Is there a gap in a qubit chain with the moves 0011 ↔ 1010 and 0101 ↔ 1001?

Each site of an infinite chain has the states |0⟩, |1⟩, and H = Σhᵢ, where hᵢ acts on 4 consecutive sites as P₁ + P₂ + 2P₃, with orthogonal projectors on
P₁: 3|0011⟩ − 2|1010⟩
P₂: 3|0101⟩ − 2|1001⟩
P₃: the span of |0110⟩, |0111⟩, |1111⟩
Bound Δ, the infimum of the positive spectrum over all finite defects and domain walls between zero-energy states.

All bounds are rounded outwards (lower ones down, upper ones up). The percentage width comes from the printed bounds, as does the percentage after “at least”, which is rounded down.

The moves conserve the count N(1). Up to period 3, the repeating pattern on which no term acts is 0.

Upper bounds. H maps a finite defect in such patterns only to other shapes and positions of it, and any positive level among these is at least Δ. A search of hundreds of defects for low levels gave this example:
- …000 11 000…, …000 101 000… and …000 1001 000… form a closed class, which stays in place. On it 13H = [[35,−6,0], [−6,13,−6], [0,−6,4]]. Here the lowest level is at most 0.0597925, a root of 169x³ − 676x² + 575x − 32.

On 5 sites, h₁+h₂ splits the strings on which it acts into connected classes:
00011 01010 10010 (and 1 more with this spectrum): [[9,−6,0], [−6,13,−6], [0,−6,4]]/13, eigenvalues 0, 7/13, 19/13
00101 01001: [[9,−6], [−6,4]]/13, eigenvalues 0, 1
00110 10100: [[35,−6], [−6,4]]/13, characteristic polynomial 13x² − 39x + 8, eigenvalues (39 − √1105)/26, (39 + √1105)/26
00111 10101 11001: [[35,−6,0], [−6,13,−6], [0,−6,4]]/13, characteristic polynomial 169x³ − 676x² + 575x − 32, eigenvalues 0.0598, 1.12, 2.82
01100 (and 5 more with this spectrum): 2
01111 (and 1 more with this spectrum): 4

On 7 sites, h₁+h₂+h₃+h₄ has these lowest classes:
0000110 0010100 0100100 (and 1 more with this spectrum): [[35,−6,0], [−6,13,−6], [0,−6,4]]/13, characteristic polynomial 169x³ − 676x² + 575x − 32, eigenvalues 0.0598, 1.12, 2.82
the 9 strings connected to 0000111: eigenvalues 0.0501, 0.225, 0.534, 0.997, …
the 10 strings connected to 0001011: eigenvalues 0.158, 0.333, 0.525, 0.623, …
0011000 1010000: [[35,−6], [−6,4]]/13, characteristic polynomial 13x² − 39x + 8, eigenvalues (39 − √1105)/26, (39 + √1105)/26
0011100 1000110 1010100 1100100: [[35,0,−6,0], [0,35,−6,0], [−6,−6,17,−6], [0,0,−6,4]]/13, characteristic polynomial (13x − 35)(169x³ − 728x² + 695x − 64), eigenvalues 0.103, 1.24, 35/13, 2.96
0011101 0101101 1000111 1001101 1010101 1011001 1100101 1101001: [[35,0,0,0,−6,0,0,0], [0,35,0,−6,0,0,0,0], [0,0,35,0,−6,0,0,0], [0,−6,0,39,0,0,0,−6], [−6,0,−6,0,26,−6,−6,0], [0,0,0,0,−6,30,0,0], [0,0,0,0,−6,0,13,−6], [0,0,0,−6,0,0,−6,8]]/13, eigenvalues 0.209, 1.02, 1.67, 2.40, …
0101110 1001110 1100011 1101010 1110010: [[35,−6,0,0,0], [−6,39,0,−6,0], [0,0,9,−6,0], [0,−6,−6,17,−6], [0,0,0,−6,4]]/13, eigenvalues 0.0552, 0.553, 1.56, 2.43, …

Lower bounds. Let εₘ be the least nonzero level of m consecutive terms with open ends. Terms more than 3 apart commute, so their products are ≥ 0, and ‖h‖ ≤ 2. Squaring the block and adding its translates, as Knabe did, then gives Δ ≥ (mεₘ − 3² × 2)/(m − 3), which no length below makes positive. More flexibly, a semidefinite program makes Σᵢⱼhᵢhⱼ/(m − |i − j|) − γΣhᵢ/m + Y⊗1 − 1⊗Y ≥ 0 on the block, where Y acts on the excited states of m − 1 terms, within each class of strings that they connect. Over all translates Y cancels and only distant products are missing, so H² ≥ γH and Δ ≥ γ.
m | largest matrix | εₘ ≥ | in the class of | unknowns in Y | γ | seconds
4 | 10 | 0.0501 | 0000111 | 92 | fails (≈ −0.22) | 0.1
5 | 21 | 0.0432 | 00001011 | 306 | fails (≈ −0.20) | 0.2
6 | 42 | 0.0430 | 000001011 | 1049 | 0.0597924 | 2
7 | 82 | 0.0430 | 0000001011 | – | not run | 0.2
8 | 161 | 0.0430 | 00000001011 | – | not run | 0.3

What mattered at m = 6. Each version of that inequality is limited by a worst block state (uncertified), whose products at distance 0, 1, … add up to about the best γ, in units of its energy. With Y = 0 it has 1, 30, 41, 7, 15, 6% of its energy on successive terms, whereas Y forces equal shares.
version | % of its energy in the leading parts of h | products by distance | γ
Y = 0 | P₂: 49, P₁: 44, P₃: 7 | 1.074, −0.865, 0.132, −0.703, ≈0, ≈0 | none
no products beyond distance 3 | P₁: 63, P₃: 21, P₂: 16 | 1.2139, −1.1459, 0.0291, −0.0373 | 0.059711
full | P₁: 62, P₃: 23, P₂: 15 | 1.2286, −1.1688, ≈0, ≈0, ≈0, ≈0 | 0.0597924

So 0.0597924 ≤ Δ ≤ 0.0597925, a width of under 0.001% of the upper bound. The level ε₈ ≤ 0.0431, with ≈0, ≈0, <1, 19, 53, 18, 9, 1% of its energy on successive terms, lies at least 27% below Δ: the ends put it inside the bulk gap.